Which operators carry a lower bound: 4 electrons in 4 orbitals of the penta-2,4-dieniminium ion with its C4–C5–N–H13 dihedral at 30°

The penta-2,4-dieniminium ion (C₅H₈N⁺, SMILES C=C/C=C/C=[NH2+], with its heavy atoms numbered from the left), turned about its C5–N bond so that the dihedral C4–C5–N–H13 is 30° (from 0°). Bond lengths in Å: C3–C4 1.37; C5–N 1.30. We keep 4 electrons in 4 localized RHF/6-31G orbitals, and freeze the other 40. Filled in the mean field: 1 = σ(C5–N), 2 = π(C5–N). Empty: 3 = π*(C3–C4), 4 = σ*(C5–N).

Let a_p and b_p remove an up and a down electron from orbital p, and E_pq = a_p†a_q + b_p†b_q. Then H = Σ h_pq E_pq + ½ Σ (pq|rs) (E_pq E_rs − δ_qr E_ps) is defined by these rounded integrals, with h_pq = h_qp and (pq|rs) = (qp|rs) = (rs|pq). Any others are set to zero. That can drop small repulsion integrals, apart from their mean field, which we add to h. With that and the rounding, this H is only a model of the active space. Energies are in millihartree.
h11 = −3118, h22 = −2299, h33 = −682, h44 = −1737, h14 = 227, h23 = −112, h24 = −5
(11|11) = 811, (11|22) = 563, (11|33) = 197, (11|44) = 726, (22|22) = 566, (22|33) = 179, (22|44) = 533, (33|33) = 491, (33|44) = 208, (44|44) = 707
(12|12) = 61, (14|14) = 167, (23|23) = 9, (24|24) = 28
(11|14) = −51, (11|23) = 37, (11|24) = 2, (22|14) = −99, (22|23) = 43, (22|24) = 2, (33|12) = 3, (33|14) = 22, (33|23) = −28, (44|14) = −26, (44|23) = 33
(12|13) = 5, (12|24) = −21, (12|34) = −5, (13|24) = −3, (14|23) = −17, (24|34) = 2

E₀ is the lowest energy of this finite-basis H for 4 electrons with total spin 0. ⟨H⟩ is linear in the moments γ_pq = ⟨E_pq⟩ and Γ(pq|rs) = ⟨E_pq E_rs⟩ − δ_qr γ_ps, the spin-free one- and two-electron reduced density matrices (RDMs). As H is real, we can take the state to be real, with γ_pq = γ_qp and Γ(pq|rs) = Γ(rs|pq) = Γ(qp|sr). Minimizing ⟨H⟩ over all values of the moments that meet a chosen set of necessary conditions is a semidefinite program, and gives a lower bound (the variational 2-RDM method, or bootstrap).

Our operators are the excitations E_pq, the triplet excitations M_pq = √6 b_p†a_q, the singlet pairs S_pq = b_q a_p + b_p a_q, the triplet pairs T_pq = √6 a_q a_p, the hole pairs S† and T†, and c_p = √2 a_p and c†. The square roots only clear fractions. Averaging a state over all directions of its spin leaves γ and Γ unchanged, so we always do so, for trial states too. Then γ and Γ determine the averages of our operators' products. Normal ordering gives
⟨E_pq†E_rs⟩ = δ_pr γ_qs + Γ(qp|rs)
⟨M_pq†M_rs⟩ = 3δ_pr γ_qs − Γ(qp|rs) − 2Γ(qs|rp)
⟨S_pq†S_rs⟩ = Γ(pr|qs) + Γ(ps|qr)
⟨T_pq†T_rs⟩ = Γ(pr|qs) − Γ(ps|qr)
For holes, add 2δ_pq w_rs + 2δ_rs w_pq − δ_ps w_rq − δ_rq w_ps to each Γ(pq|rs), where w = δ − γ.

The N-representability conditions that we impose are:
- Sum rules, two for the number of electrons and one for the total spin: R = Σ γ_pp − 4, R_pq = Σ_r Γ(pq|rr) − 3γ_pq and V_pq = Σ_r Γ(pr|rq) are zero.
- Box bounds: 0 ≤ γ_pp ≤ 2, 0 ≤ Γ(pp|qq) ≤ 4, and any other γ is within ±1 and Γ within ±2.
- ⟨A†A⟩ ≥ 0 for each single operator A above.
- The square O†O has ⟨O†O⟩ ≥ 0 for every real combination O of the operators in a chosen basis, so that their moment matrix ⟨A†B⟩ is positive semidefinite. It has a block for each type of operator, and the constant 1 counts as type E. Complete blocks give the P (S, T), Q (S†, T†) and G (E, M) conditions.

This H is small enough to diagonalize, so we do that first. To make a trial state, we take the main kets of the exact lowest state, and optimize and round their amplitudes. This trial state, which we don't normalize, gives an upper bound. In its kets, pq creates the singlet pair a_p†b_q† + a_q†b_p†, and pp creates a_p†b_p†.
ψ = 500|11 22⟩ − 32|22 44⟩ − 7|11 44⟩ + 3|14 23⟩ − 2|11 33⟩ − |12 34⟩
Its energy is U ≈ −7338.476, and its correlation energy, counted from its first ket, is 11.5. The orbitals hold 1.99, 2.00, 0.00 and 0.01 electrons. By the gap we mean U minus the lower bound, and by a gain or loss a rise or fall of the lower bound. We also use E₀ to judge our progress and decide when to stop.

We start with all 73 operators in the basis. The bound is then −7338.530, and the gap is 0.054. Adding the T1 and T2 conditions as well, ⟨O†O + OO†⟩ ≥ 0 for every cubic O, would leave 0.033. The question is which of our operators the bound needs, if we let the gap grow to a limit of about 1.4. Choices are made before rounding, and ties or very near ties are broken arbitrarily. Gains, losses and computed bounds follow from the rounded gaps, so a very small gain or loss shows as zero. Moments, matrix entries, weights and other diagnostics are each rounded from unrounded values, so they can disagree in the last digits, or show as zero when small. Numbers are computed in floating point unless they are called proved. Proved bounds are rounded outwards, and the windows between them come from the printed numbers, as do percentages. By the minimizer we mean the optimal moments, taken near their analytic centre if they aren't unique.

Leaving aside the smallest blocks:
block | operators | gap without it | gap with no other block
E | 17 | 3.23 | 10.35
M | 16 | 0.070 | 4.98
S | 10 | 0.116 | 671
S† | 10 | 0.205 | 544
T | 6 | 0.054 | 1839
T† | 6 | 0.054 | 1839

The dual solution is a certificate: it writes ⟨H⟩ as the bound plus nonnegative terms, such as weighted squares. A term's slack is its value in ψ, so the slacks add up to the gap and show where the bound, or ψ, falls short. In a tight certificate, an operator's square can therefore have a large weight only if the operator nearly annihilates ψ. A certificate's split into squares isn't unique, so squares that we quote in different places can come from different splits.

These are some of the certificate's main squares:
weight | operator | slack
709 | E14 − 0.11 E22 − 0.11 E11 + 0.42 + … | 0.021
210 | E24 + 0.13 E21 + 0.13 E43 − 0.09 E13 + … | 0.002
170 | S44 − 0.08 S23 + 0.06 S11 + 0.05 S14 + … | 0.003
156 | E43 + 0.56 E21 − 0.29 E12 − 0.09 E34 + … | 0.004
77 | S11† + 0.42 S22† + 0.07 S44† − 0.04 S23† + … | 0.0002
29 | M14 − 0.83 M23 + 0.2 M22 − 0.11 M44 + … | 0.001
Since E14 puts an electron into the nearly full σ(C5–N), it nearly annihilates ψ, and its square averages to only 0.0085 there.
Since E24 puts an electron into the nearly full π(C5–N), it nearly annihilates ψ, and its square averages to only 0.0004 there.
To see why S44 and S11 go together, note that S44|22 44⟩ = S11|11 22⟩. These kets have amplitudes −32 and 500 in ψ, so they cancel in S44 + 0.064 S11. Its square averages to 0.00078 in ψ, against 0.017 for S44 alone.

Losses from leaving out sum rules instead: the R_pp → 0.000; the other R_pq → 0.000; the spin rules → 0.010; all but R → 0.058.

We first remove the whole of blocks T, T†, c and c†, which leaves a gap of 0.064. We then try removing each operator in turn, and drop E13, E33, M11, M22, M33, M34, M42, M43, M44, S12, S13, S14, S24, S34, S13† and S23†, which add little. That leaves a gap of 0.069. From here we remove one operator at a time. Removing an operator is like adding an infinite ε to its diagonal entry in the moment matrix. As ε grows, the bound falls at the rate Z, the operator's diagonal entry in the certificate's Gram matrix. But Z shrinks as other operators take over, at first over the range r = −Z/(dZ/dε). So Zr is a rough guide to the loss. It is usually too low, and far too low if the others can't take over fully. One extra solve gives Z and r for every operator, from the interior-point solver's Hessian on the central path at a barrier weight of gap/200. The first time, we try every removal by solving again. After that we try the four with the least Zr, five at random, and those that lost least when last tried. We take the one that loses least, and the tables show it with a random sample of the others that we tried.

Next we remove these, with the gap after each: M31 → 0.071; M12 → 0.072.

With 35 operators left, the gap is 0.072. We try 9 removals, and show 6.
operator | Z | r | Zr | loss
E11 | 5.4 | 0.00068 | 0.004 | 0.054
E34 | 2.9 | 0.0022 | 0.006 | 0.064
M21 | 0.58 | 0.0031 | 0.002 | 0.006
S11 | 0.64 | 0.14 | 0.090 | 0.093
S14† | 2.6 | 0.00095 | 0.002 | 0.012
S24† | 42 | 0.00022 | 0.009 | 0.008
We remove M21, which moves an electron from σ(C5–N) to π(C5–N) and flips its spin. That makes S11 matter more: its loss rises from 0.093 to 1.163.
The new minimizer has Γ(12|13) = −0.0012 (0.0000 in ψ; coefficient 10 in ⟨H⟩, counting every term with this moment). For A = M13 and B = M21,
⟨A†A⟩ = 3γ33 − 2Γ(11|33) − Γ(13|31) = 0.0005
⟨A†B⟩ = −3Γ(12|13) = 0.0037, ⟨B†B⟩ = 3γ11 − 2Γ(11|22) − Γ(12|21) = 0.0016
So O = A − 0.9B has ⟨O†O⟩ = −0.0049, against 0.0016 in ψ.

With 34 operators left, the gap is 0.078. We try 10 removals, and show 5.
operator | Z | r | Zr | loss
S23 | 17 | 0.0029 | 0.049 | 1.096
S14† | 4.3 | 0.0011 | 0.005 | 0.025
S24† | 41 | 0.00024 | 0.010 | 0.008
S33† | 0.0030 | 1.9 | 0.006 | 0.008
S34† | 0.0047 | 1.0 | 0.005 | 0.007
We remove S34†, which puts a singlet pair into π*(C3–C4) and σ*(C5–N). That makes the constant matter more: its loss rises from 0.047 to 0.087.
The new minimizer has Γ(14|23) = 0.0304 (0.0279 in ψ; coefficient −34 in ⟨H⟩). For A = S12† and B = S34†,
⟨A†A⟩ = 2 − γ11 − γ22 + Γ(11|22) + Γ(12|21) = 0.00013
⟨A†B⟩ = Γ(13|24) + Γ(14|23) = 0.0229, ⟨B†B⟩ = 2 − γ33 − γ44 + Γ(33|44) + Γ(34|43) = 1.99
So O = A − 0.01B has ⟨O†O⟩ = −0.00013, against less than 0.000001 in ψ.

With 33 operators left, the gap is 0.085. We try 10 removals, and show 9.
operator | Z | r | Zr | loss
E11 | 6.1 | 0.00062 | 0.004 | 0.057
E43 | 231 | 0.00025 | 0.058 | 0.344
E44 | 4.8 | 0.00066 | 0.003 | 7.98
M14 | 32 | 0.00029 | 0.009 | 0.147
M24 | 1.4 | 0.0031 | 0.004 | 11.90
S11 | 0.70 | 0.23 | 0.16 | 1.168
S12† | 40 | 0.00028 | 0.011 | 0.006
S24† | 26 | 0.00024 | 0.006 | 0.006
S33† | 0.0021 | 1.9 | 0.004 | 0.007
We remove S24†, which puts a singlet pair into π(C5–N) and σ*(C5–N). That makes the constant matter more: its loss rises from 0.087 to 0.667.
The new minimizer has Γ(14|22) = 0.007 (0.000 in ψ; coefficient −198 in ⟨H⟩). For A = S12† and B = S24†,
⟨A†A⟩ = 2 − γ11 − γ22 + Γ(11|22) + Γ(12|21) = 0.00001
⟨A†B⟩ = −γ14 + Γ(12|24) + Γ(14|22) = 0.00029, ⟨B†B⟩ = 2 − γ22 − γ44 + Γ(22|44) + Γ(24|42) = 0.00034
So O = A − 0.6B has ⟨O†O⟩ = −0.00022, against 0.00022 in ψ.

Next we remove S12†, which leaves a gap of 0.091.

With 31 operators left, the gap is 0.091. We try 11 removals, and show 7.
operator | Z | r | Zr | loss
E21 | 92 | 0.00014 | 0.013 | 6.40
E42 | 0.069 | 1.4 | 0.10 | 0.149
E44 | 5.5 | 0.00069 | 0.004 | 7.99
M32 | 0.0025 | 3.3 | 0.008 | 0.017
S11† | 53 | 0.00051 | 0.027 | 0.318
S14† | 9.2 | 0.0011 | 0.010 | 0.037
S33† | 0.0015 | 2.0 | 0.003 | 0.005
We remove S33†, which puts a singlet pair into π*(C3–C4).
The new minimizer has Γ(12|42) = 0.00024 (0.00000 in ψ; coefficient −42 in ⟨H⟩) and Γ(23|23) = −0.016 (−0.008 in ψ; coefficient 9 in ⟨H⟩). For A = S22†, B = S14†, C = S44† and D = S33†,
⟨A†A⟩ = 4 − 4γ22 + 2Γ(22|22) = 0.00116
⟨A†B⟩ = 2Γ(12|42) = 0.00049, ⟨B†B⟩ = 2 − γ11 − γ44 + Γ(11|44) + Γ(14|41) = 0.00046
⟨A†C⟩ = 2Γ(24|24) = −0.0579, ⟨B†C⟩ = −2γ14 + 2Γ(14|44) = −0.0072, ⟨C†C⟩ = 4 − 4γ44 + 2Γ(44|44) = 3.98
⟨A†D⟩ = 2Γ(23|23) = −0.0328, ⟨B†D⟩ = 2Γ(13|43) = −0.004, ⟨C†D⟩ = 2Γ(34|34) = 0.00, ⟨D†D⟩ = 4 − 4γ33 + 2Γ(33|33) = 4.00
So O = A − 0.6B + 0.013C + 0.01D has ⟨O†O⟩ = −0.00019, against 0.00029 in ψ.

With 30 operators left, the gap is 0.096. We try 10 removals, and show 8.
operator | Z | r | Zr | loss
E11 | 6.9 | 0.00065 | 0.004 | 8.05
E31 | 0.0075 | 1.9 | 0.014 | 0.027
E44 | 5.6 | 0.00074 | 0.004 | 7.99
M13 | 10 | 0.00051 | 0.005 | 11.91
M24 | 1.2 | 0.0032 | 0.004 | 11.91
M32 | 0.0033 | 3.1 | 0.010 | 0.021
S33 | 151 | 0.0015 | 0.23 | 0.047
S14† | 13 | 0.00086 | 0.011 | 0.034
We remove M32, which moves an electron from π(C5–N) to π*(C3–C4) and flips its spin.
The new minimizer has Γ(13|24) = −0.0050 (−0.0080 in ψ; coefficient −6 in ⟨H⟩) and Γ(14|32) = −0.0023 (−0.0019 in ψ; coefficient −34 in ⟨H⟩). For A = M23, B = M14, C = M41 and D = M32,
⟨A†A⟩ = 3γ33 − 2Γ(22|33) − Γ(23|32) = 0.00068
⟨A†B⟩ = −2Γ(12|34) − Γ(14|32) = −0.00093, ⟨B†B⟩ = 3γ44 − 2Γ(11|44) − Γ(14|41) = 0.02421
⟨A†C⟩ = −2Γ(13|24) − Γ(14|23) = −0.0207, ⟨B†C⟩ = −3Γ(14|14) = 0.3784, ⟨C†C⟩ = 3γ11 − 2Γ(11|44) − Γ(14|41) = 5.97
⟨A†D⟩ = −3Γ(23|23) = 0.058, ⟨B†D⟩ = −2Γ(13|24) − Γ(14|23) = −0.021, ⟨C†D⟩ = −2Γ(12|34) − Γ(14|32) = 0.00, ⟨D†D⟩ = 3γ22 − 2Γ(22|33) − Γ(23|32) = 6.00
So O = A − 0.9B + 0.06C − 0.01D has ⟨O†O⟩ = −0.00083, against 0.00011 in ψ.

With 29 operators left, the gap is 0.117. We try 20 removals, and show 7.
operator | Z | r | Zr | loss
E23 | 79 | 0.0019 | 0.15 | 1.371
E31 | 0.0038 | 1.9 | 0.007 | 0.013
E44 | 5.6 | 0.00077 | 0.004 | 8.03
M14 | 49 | 0.0013 | 0.064 | 0.209
M41 | 0.21 | 0.32 | 0.067 | 0.259
S14† | 12 | 0.00094 | 0.011 | 0.039
S44† | 0.24 | 0.22 | 0.053 | 0.286
We remove E31, which moves an electron from σ(C5–N) to π*(C3–C4).
The new minimizer has Γ(13|24) = −0.013 (−0.008 in ψ; coefficient −6 in ⟨H⟩). For A = E24, B = E42 and C = E31,
⟨A†A⟩ = γ44 + Γ(24|42) = 0.000436
⟨A†B⟩ = Γ(24|24) = −0.0290, ⟨B†B⟩ = γ22 + Γ(24|42) = 1.99
⟨A†C⟩ = Γ(13|24) = −0.0131, ⟨B†C⟩ = Γ(13|42) = 0, ⟨C†C⟩ = γ11 + Γ(13|31) = 1.99
So O = A + 0.015B + 0.007C has ⟨O†O⟩ = −0.000072, against 0.000020 in ψ.

With 28 operators left, the gap is 0.130. We try 12 removals, and show 8.
operator | Z | r | Zr | loss
E11 | 6.3 | 0.00072 | 0.005 | 8.06
E23 | 81 | 0.0019 | 0.15 | 1.605
E32 | 0.20 | 5.6 | 1.1 | 1.330
E42 | 0.070 | 1.4 | 0.10 | 0.149
E43 | 250 | 0.00027 | 0.068 | 0.400
E44 | 5.2 | 0.00081 | 0.004 | 8.04
M24 | 1.8 | 0.0031 | 0.006 | 12.00
S14† | 10 | 0.0013 | 0.013 | 0.035
We remove S14†, which puts a singlet pair into σ(C5–N) and σ*(C5–N). That makes the constant matter more: its loss rises from 0.733 to 346.
The new minimizer has Γ(12|42) = 0.0009 (0.0000 in ψ; coefficient −42 in ⟨H⟩). For A = S14† and B = S22†,
⟨A†A⟩ = 2 − γ11 − γ44 + Γ(11|44) + Γ(14|41) = 0.0005
⟨A†B⟩ = 2Γ(12|42) = 0.0017, ⟨B†B⟩ = 4 − 4γ22 + 2Γ(22|22) = 0.0008
So O = A − 0.9B has ⟨O†O⟩ = −0.0019, against 0.0011 in ψ.

With 27 operators left, the gap is 0.165. We try 11 removals, and show 6.
operator | Z | r | Zr | loss
E12 | 11 | 0.010 | 0.11 | 2.531
E34 | 1.1 | 0.0029 | 0.003 | 0.187
E44 | 6.2 | 0.00066 | 0.004 | 192.0
M23 | 17 | 0.0020 | 0.034 | 12.15
M24 | 1.8 | 0.0028 | 0.005 | 12.00
S33 | 166 | 0.0067 | 1.1 | 0.272
We remove E34, which moves an electron from σ*(C5–N) to π*(C3–C4).
The new minimizer has Γ(24|43) = 0.05 (0.00 in ψ; coefficient 4 in ⟨H⟩). For A = E24 and B = E34,
⟨A†A⟩ = γ44 + Γ(24|42) = 0.00
⟨A†B⟩ = Γ(24|43) = 0.049, ⟨B†B⟩ = γ44 + Γ(34|43) = 0.01
So O = A − 0.9B has ⟨O†O⟩ = −0.080, against 0.0075 in ψ.

With 26 operators left, the gap is 0.352. We try 10 removals, and show 6.
operator | Z | r | Zr | loss
E42 | 0.089 | 2.1 | 0.19 | 12.04
M13 | 4.7 | 0.0024 | 0.011 | 12.00
M24 | 2.8 | 0.0037 | 0.010 | 12.00
S23 | 14 | 0.0033 | 0.046 | 20.12
S33 | 176 | 0.0060 | 1.1 | 0.274
S22† | 16 | 0.00090 | 0.014 | 0.248
We remove S22†, which puts a singlet pair into π(C5–N).
The new minimizer has Γ(12|12) = −0.003 (0.002 in ψ; coefficient 61 in ⟨H⟩). For A = S22†, B = S11† and C = S44†,
⟨A†A⟩ = 4 − 4γ22 + 2Γ(22|22) = 0
⟨A†B⟩ = 2Γ(12|12) = −0.006, ⟨B†B⟩ = 4 − 4γ11 + 2Γ(11|11) = 0.017
⟨A†C⟩ = 2Γ(24|24) = −0.06, ⟨B†C⟩ = 2Γ(14|14) = −0.26, ⟨C†C⟩ = 4 − 4γ44 + 2Γ(44|44) = 3.98
So O = A + 0.9B + 0.1C has ⟨O†O⟩ = −0.016, against 0.0033 in ψ.

With 25 operators left, the gap is 0.600. We try 10 removals, and show 8.
operator | Z | r | Zr | loss
E11 | 14 | 0.0012 | 0.017 | 300
E42 | 0.12 | 2.2 | 0.26 | 12.13
E43 | 214 | 0.0030 | 0.64 | 14.43
E44 | 10 | 0.00085 | 0.009 | 191.9
M13 | 4.3 | 0.0034 | 0.015 | 11.98
M14 | 21 | 0.0012 | 0.025 | 0.200
S33 | 140 | 0.0046 | 0.64 | 0.269
S44† | 0.32 | 0.68 | 0.22 | 0.105
We remove S44†, which puts a singlet pair into σ*(C5–N).
The new minimizer has this moment matrix. For A = S11† and B = S44†,
⟨A†A⟩ = 4 − 4γ11 + 2Γ(11|11) = 0.0141
⟨A†B⟩ = 2Γ(14|14) = −0.258, ⟨B†B⟩ = 4 − 4γ44 + 2Γ(44|44) = 3.98
So O = A + 0.06B has ⟨O†O⟩ = −0.0025, against 0.00006 in ψ.

Next we remove S11†, which leaves a gap of 0.705.

With 23 operators left, the gap is 0.705. We try 13 removals, and show 6.
operator | Z | r | Zr | loss
1 | 540 | 0.000082 | 0.044 | 348
E12 | 31 | 0.036 | 1.1 | 120.2
E14 | 675 | 0.012 | 8.1 | 83.8
M23 | 7.9 | 0.0028 | 0.022 | 12.14
M24 | 1.9 | 0.0065 | 0.012 | 11.98
S33 | 163 | 0.0053 | 0.86 | 0.283
We remove S33, which takes a singlet pair from π*(C3–C4). That makes the constant matter more: its loss rises from 348 to 585.
The new minimizer has Γ(23|23) = −0.065 (−0.01 in ψ; coefficient 9 in ⟨H⟩), Γ(22|22) = 1.99 and Γ(33|33) = 0. For O = S33 + 0.03 S22,
⟨O†O⟩ = 2Γ(33|33) + 0.0018Γ(22|22) + 0.12Γ(23|23) = 0.0000 + 0.0036 − 0.0078 = −0.0042, against 0.0027 in ψ.

Every removal that we try now would take the gap past our limit, so we stop. A check of all the removals shows that the cheapest, of M14, would raise it to 1.734. We end with these 22 operators, for which the bound is −7339.464 and the gap is 0.988:
Block E: all but E13, E31, E33 and E34
Block M: M13, M14, M23, M24, M41
Block S: S11, S22, S23, S44

Losses don't add. Two operators that can stand in for each other lose more together than the sum, and two that need each other lose less. We try a random 40 of the 176 pairs that share an orbital or a block. These are the three that lose most relative to the sum, the two that lose least, and two more at random:
A | B | without A | without B | without both
E24 | E32 | 14.45 | 19.20 | 34.8
E24 | S22 | 14.45 | 0.858 | 67.7
E24 | S44 | 14.45 | 1.735 | 75.6
E44 | S44 | 456 | 1.735 | 458
M13 | M24 | 11.97 | 11.97 | 11.97
M14 | S44 | 0.746 | 1.735 | 10.76
S11 | S23 | 20.91 | 20.14 | 20.96

For comparison, a greedy search upwards from an empty basis picks these, with the gap after each: M21 and M24 → 1579; M12 → 1373; E14, E23, E32 and E33 → 641; E41 → 326; E44 → 210.5; M42 → 155.7; M13 → 92.0; M43 → 42.2; E24 → 28.28; E21 → 15.59; S11† and S44† → 7.02; E12 → 4.50; E31 → 3.51; S22† → 2.714; E22 → 2.045; E34 → 1.382; E42 → 1.184.

For a proof in whole numbers, we take the conditions that we chose, and leave out operators or split blocks wherever that loses little. We then search for whole numbers near their sum-of-squares certificate for 40⟨H⟩, by lattice reduction and simulated annealing, having found nothing good enough for 20⟨H⟩. Each Gram matrix Z below is given by its lower triangle. It is positive semidefinite, since in Gaussian elimination every pivot is positive, and so Σ Z_AB ⟨A†B⟩ ≥ 0.

1: 47982
E14: 14309 24419
E24: −454 0 8601
E11: −17254 −2698 63 7051
E43: 0 0 −3000 0 6132
E23: −10456 −1327 0 2699 92 5961
E44: −15416 −1760 76 6342 0 2555 5749
E22: −6884 −4503 172 1607 0 2616 1394 1879
E21: 179 0 −840 −27 40 0 −38 −53 1811
E12: 327 100 −822 −93 −1556 0 −82 −67 1196 1401
E41: 1109 1608 0 −222 0 −193 −160 −337 −8 0 108
E32: −480 −427 4 101 0 180 85 142 0 0 −31 12
E42: −34 0 190 17 −120 −4 16 0 −18 0 0 0 5
Pivots: 47982, 20152, 8596, 548, 5082, 531, 21, 0.10, 593, 14, 0.02, 0.03, 0.10

M13: 504
M24: 120 60
Pivots: 504, 31

M14: 4144
M23: −678 2964
M41: −280 60 19
Pivots: 4144, 2853, 0.01

S44: 6868
S23: 1540 368
S11: 446 100 29
S22: 185 41 12 5
Pivots: 6868, 23, 0.04, 0.001

Single squares, with |O|² = O†O: 2380|M44|² + 9779|T23|²
Sum rules: −61334 R + 12635 R11 + 240 R12 + 1760 R14 + 6697 R22 − 2640 R23 − 3810 R33 + 11955 R44 − 3524 V11 + 2734 V22 + 400 V23 − 184 V24 + 4028 V33 − 10160 V44
Subtract the averages of all these from 40⟨H⟩. For example, these coefficients of 40⟨H⟩ split as follows:
Γ(12|21): 2440 = 3212 (E) − 790 (sum rules) + 18 (remainder)
Γ(14|14): 6680 = 3216 (E) + 1680 (M) + 1784 (S)
Γ(14|23): −1360 = −1240 (E) − 120 (M)
Γ(24|24): 1120 = 380 (E) + 740 (S)
Γ(24|42): 1120 = 8606 (E) − 60 (M) − 7426 (sum rules)
The remainder is −293318 − 64γ22 + 127γ33 + 30γ44 − 26Γ(11|22) + 63Γ(11|33) + 92Γ(11|44) + 18Γ(12|21) + 54Γ(22|33) + 9602Γ(33|33) + 175Γ(33|44), which by the box bounds is at least −293586.
So E₀ ≥ −293586/40. The computed bound was −7339.464, so this shorter proof gives up 0.186.

With the trial state, we have proved −7339.650 ≤ E₀ ≤ −7338.476, a window of 1.174, or 10% of ψ's correlation energy. Our earlier diagonalization gave E₀ ≈ −7338.510, so the lower bound is off by 1.140 and the upper by 0.034.